Weighted clusters for the transverse-field Ising ferromagnet on the Shastry–Sutherland lattice, J = (−1, −0.3), h = 2.5

Spins 1/2 with Pauli matrices X, Y, Z sit on the infinite Shastry–Sutherland lattice (a square lattice with orthogonal diagonal dimers, equivalent to the tiling 3².4.3.4). Its 2D cell has four sites (A1 to A4), and A2(−1,0) is A2 shifted by (−1,0) cells. Each cell's ten bonds form two symmetry classes:
class 1, J₁ = −1: A1–A2, A1–A2(−1,0), A1–A3, A1–A3(0,1), A2–A4, A2–A4(0,1), A3–A4, A3–A4(−1,0) (making a connected net)
class 2, J₂ = −0.3: A1–A4(−1,1), A2–A3 (making dimers)
H = Σ J ZᵢZⱼ − h Σ Xᵢ counts each bond once, with h = 2.5. Bound the ground-state energy per site, e.

Bounds are rounded outwards (lower ones down, upper ones up). Gaps and percentages come from the printed numbers.

Let z₁, z₂ be the means of ⟨ZZ⟩ over each class and x that of ⟨X⟩ over the sites. Then e = −2z₁ − 0.15 z₂ − 2.5 x. A site's X term anticommutes with its half of its bonds, of norm 2.15. Their squares add, so e ≥ −√(2.5² + 2.15²) ≥ −3.2974.

Any state bounds e from above. These repeat a unit along the given cell vectors, perhaps with commuting or disjoint gates on top, so that interval arithmetic can evaluate them on the infinite lattice.
optimized unit | repeated by | e ≤
four unentangled spins | (1,0) (0,1) | −2.8767
four spins with 10 commuting gates exp(−iθSᶻSᶻ), one a bond, in local axes | (1,0) (0,1) | −2.8950
one 16-site cluster | (2,0) (0,2) | −2.8908
one 16-site cluster joined by three 4-site gates | (2,0) (1,−2) | −2.8966

For Anderson's cluster bound, spread one cell's total couplings, −8 for z₁, −0.6 for z₂ and −10 for x, over the matching terms in a cluster, to make an operator W. Averaged over its symmetry copies, ⟨W⟩ = 4e in the ground state, so e ≥ λ/4 for its lowest eigenvalue λ. The weights can be tuned, and other terms added with weights that cancel over equivalent places, since neither changes that average. These are five of 46 clusters tried with tuned weights, each the best trade-off of bound and simplicity in its size range, except IV, picked as a weaker contrast:
I, A1 with four of its five neighbours: A1, A2, A3, A2(−1,0), A3(0,1)
II, A1 with its five neighbours and one further site: A1, A4(−1,1), A2, A3, A4, A2(−1,0), A3(0,1)
III, a class-2 bond with its six neighbours: A1, A4(−1,1), A2(−1,0), A3(0,1), A2, A3, A2(−1,1), A3(−1,1)
IV, a triangle with four of its eight neighbours and two further sites: A1, A2, A3, A4(−1,0), A4(0,1), A1(1,0), A1(0,−1), A2(−1,−1), A3(1,1)
V, A1 with its five neighbours and five further sites: A1, A4(−1,1), A2, A3, A4, A2(−1,0), A3(0,1), A4(−1,0), A4(0,1), A1(1,0), A1(0,−1)

The table has certified lower bounds on e, with the number of free weights in brackets. The gap is from a row's best bound to the best trial state's energy, relative to that energy's magnitude, 2.8966.
cluster | sites | bonds by class | equal weights | tuned weights | added pair terms | added three-site terms | gap | seconds
I | 5 | 4+1 | −3.1043 | −2.9823 (3) | −2.9823 (5) | none free | 3.0% | <0.1
II | 7 | 8+2 | −3.0003 | −2.9430 (8) | −2.9392 (19) | −2.9391 (43) | 1.5% | 0.8
III | 8 | 8+3 | −3.0492 | −2.9311 (4) | −2.9279 (8) | −2.9279 (13) | 1.1% | 0.6
IV | 9 | 10+3 | −2.9877 | −2.9425 (9) | −2.9331 (28) | −2.9329 (125) | 1.3% | 12
V | 11 | 14+4 | −2.9894 | −2.9138 (14) | −2.9087 (63) | not run | 0.42% | 30
On V, tuned weights close 81% of the gap from −2.9894 and added pair terms 5.5%.

Number the sites of V from 1 to 11. Each row's terms share its weight evenly.
for | terms | equal weight | mean in a ground state of that W | tuned weight
z₁ | 1–3, 1–4 | −8/7 | 0.715 | −2.6
z₁ | 1–6, 1–7 | −8/7 | 0.676 | −1.7
z₁ | 2–6, 2–7 | −8/7 | 0.585 | −0.2
z₁ | 3–5, 4–5 | −8/7 | 0.599 | −1.1
z₁ | 3–9, 4–8 | −8/7 | 0.608 | −1.1
z₁ | 3–10, 4–11 | −8/7 | 0.480 | −1
z₁ | 6–8, 7–9 | −8/7 | 0.578 | −0.3
z₂ | 1–2 | −0.15 | 0.605 | −0.4
z₂ | 3–4 | −0.15 | 0.668 | −0.4
z₂ | 8–11, 9–10 | −0.3 | 0.386 | 0.2
x | 1 | −10/11 | 0.503 | −2.9
x | 2 | −10/11 | 0.713 | −0.3
x | 3, 4 | −20/11 | 0.555 | −4
x | 5 | −10/11 | 0.731 | −0.6
x | 6, 7 | −20/11 | 0.638 | −1.2
x | 8, 9 | −20/11 | 0.719 | −0.6
x | 10, 11 | −20/11 | 0.857 | −0.4
Equal weights let x be 0.503 on site 1 but 0.857 on the equivalent site 10. Tuning gives these two terms the weights −2.9 and −0.20, and both means become 0.657 in a mixture of the tuned W's lowest states. With these rounded weights, interval Cholesky factorization proves W ≥ −11.6561, so e ≥ −2.9141. The table's −2.9138 comes from a separate certificate, with the weights tuned to seven decimals.

That optimum still tells apart operators that the lattice makes equivalent. Added terms equalize the set below, the best of up to four tried, using six of the 49 further free weights.
added terms | mean beforehand | weight
Y₁Y₃, Y₁Y₄ | −0.103 | −0.98
Y₁Y₆, Y₁Y₇ | −0.095 | 0.17
Y₂Y₆, Y₂Y₇ | −0.074 | 0.18
Y₃Y₅, Y₄Y₅ | −0.087 | 0.37
Y₃Y₉, Y₄Y₈ | −0.092 | −0.06
Y₃Y₁₀, Y₄Y₁₁ | −0.091 | 0.09
Y₆Y₈, Y₇Y₉ | −0.081 | 0.23
The 17 earlier weights are now −4.78, −1.41, 0.35, −0.37, −1.25, −0.93, 0.39, −0.49, −0.28, 0.17, −4.03, −0.06, −4.72, −0.19, −0.32, −0.32, −0.36. With this rounding, W ≥ −11.6452, so e ≥ −2.9113, a gain of 0.0028. The table's −2.9087 comes from a separate certificate, with all 63 free weights tuned to seven decimals.

The best lower bound is the table's entry for V with added pair terms, whose certificate isn't printed. So −2.9087 ≤ e ≤ −2.8966, which is 0.0199 to 0.0320 below the unentangled state's −2.8767. Quantum Monte Carlo on 1024 sites at temperature 1/10 gives an uncertified −2.8976 ± 0.0006.
uncertified mean | optimum of cluster V | best trial state | difference × coefficient in e
z₁ | 0.5985 | 0.6325 | −0.0680
z₂ | 0.5802 | 0.6181 | −0.0057
x | 0.6498 | 0.6156 | 0.0855
The last column adds up to 0.0118, which differs from cluster V's gap of 0.0121 owing to rounding.

Retuning cluster V, without added terms, at other values of h gives these bounds, beside its uncertified means:
h | e ≥ | z₁ | z₂ | x
1 | −2.2669 | 0.95 | 0.94 | 0.23
1.5 | −2.4150 | 0.87 | 0.87 | 0.36
2 | −2.6272 | 0.76 | 0.75 | 0.49
3 | −3.2824 | 0.40 | 0.36 | 0.81
3.5 | −3.7108 | 0.27 | 0.22 | 0.89
4.5 | −4.6423 | 0.16 | 0.11 | 0.96
Used as a trial state at another h, the original ground state has energy e + (−x)(h − 2.5), which can't be below that row's bound. Since e ≤ −2.8966, h = 3 gives x ≤ (−3.2824 + 2.8966)/(−0.5) ≤ 0.772 and h = 2 gives x ≥ (−2.6272 + 2.8966)/0.5 ≥ 0.538.